Shifting the density of three strictly correlated dipoles on 5 sites of a triangular lattice

A finite lattice model has three dipoles, at most one per site. Along two unit vectors at 60°, the sites are A (0,0), B (1,0), C (3,0), D (4,0), E (3,1):

  A B   C D
         E

The dipolar pair energy 216/r³ is rounded to w = 216, 27, 12, 8, 5, 3 at squared distances r² = 1, 4, 7, 9, 13, 16. For 0 ≤ x ≤ 1 the mean occupations are ρ = A 0.7, B 1 − x, C 0.5, D 0.8, E x. A plan is a mixture of configurations (lists of occupied sites) with these means, and V(x) is the least mean repulsion of any plan.

The pair energies are
    B  C   D   E
A 216  8   3   5
B     27   8  12
C        216 216
D            216

Lower bounds. For a potential u on the sites, let c be the least of repulsion minus summed u over the 10 configurations. Averaging over a plan gives V(x) ≥ c + Σ u_i ρ_i(x), a line of slope u_E − u_B. Each u below is optimal at the stated x, and a configuration that attains c is in brackets.
1. At x = 0, u = (0, 24, 24, 0, 2) has c = 251 − 48 = 203 (ABC) and Σuρ = 36 − 22x, so V ≥ 239 − 22x.
2. At x = 1, u = (0, 12, 424, 419, 421) has c = 227 − 843 = −616 (ACD) and Σuρ = 559.2 + 409x, so V ≥ −56.8 + 409x.
3. Lines 1 and 2 cross at x ≈ 0.69, where u = (0, 12, 12, 7, 9) has c = 227 − 19 = 208 (ABD) and Σuρ = 23.6 − 3x, so V ≥ 231.6 − 3x.
4. Lines 1 and 3 cross at x ≈ 0.39, where u = (0, 24, 24, 7, 9) has c = 227 − 31 = 196 (ABD) and Σuρ = 41.6 − 15x, so V ≥ 237.6 − 15x.

Upper bounds. At both ends, and wherever the highest line changes, a plan attains it:
x = 0: 0.5 ABD + 0.3 BCD + 0.2 ABC costs 0.5·227 + 0.3·251 + 0.2·251 = 239.
Lines 1 and 4, x = 1.4/7 = 0.2: 0.5 ABD + 0.3 BCD + 0.2 ACE costs 0.5·227 + 0.3·251 + 0.2·229 = 234.6.
Lines 4 and 3, x = 6/12 = 0.5: 0.3 ACD + 0.3 BDE + 0.2 ABD + 0.2 ACE costs 0.3·227 + 0.3·236 + 0.2·227 + 0.2·229 = 230.1.
Lines 3 and 2, x = 288.4/412 = 0.7: 0.3 ACD + 0.3 BDE + 0.2 ACE + 0.2 ADE costs 0.3·227 + 0.3·236 + 0.2·229 + 0.2·224 = 229.5.
x = 1: 0.5 ADE + 0.3 CDE + 0.2 ACE costs 0.5·224 + 0.3·648 + 0.2·229 = 352.2.
Mixing neighbouring plans attains it in between, so V is exact throughout. Its greatest sag below its end-to-end chord is 88.74, and relative to that the largest gap was 6.4% with 2 lines and 1.5% with 3.

At a kink two potentials are optimal, so their difference stops a combination of counts n from fluctuating:
x | slope | in every optimal plan
0.2 | −22 → −15 | n(DE) = 1
0.5 | −15 → −3 | n(BC) = 1
0.7 | −3 → 409 | n(AB) = 1
For any bias b between −3 and 409, V(x) − bx is least at x = 0.7.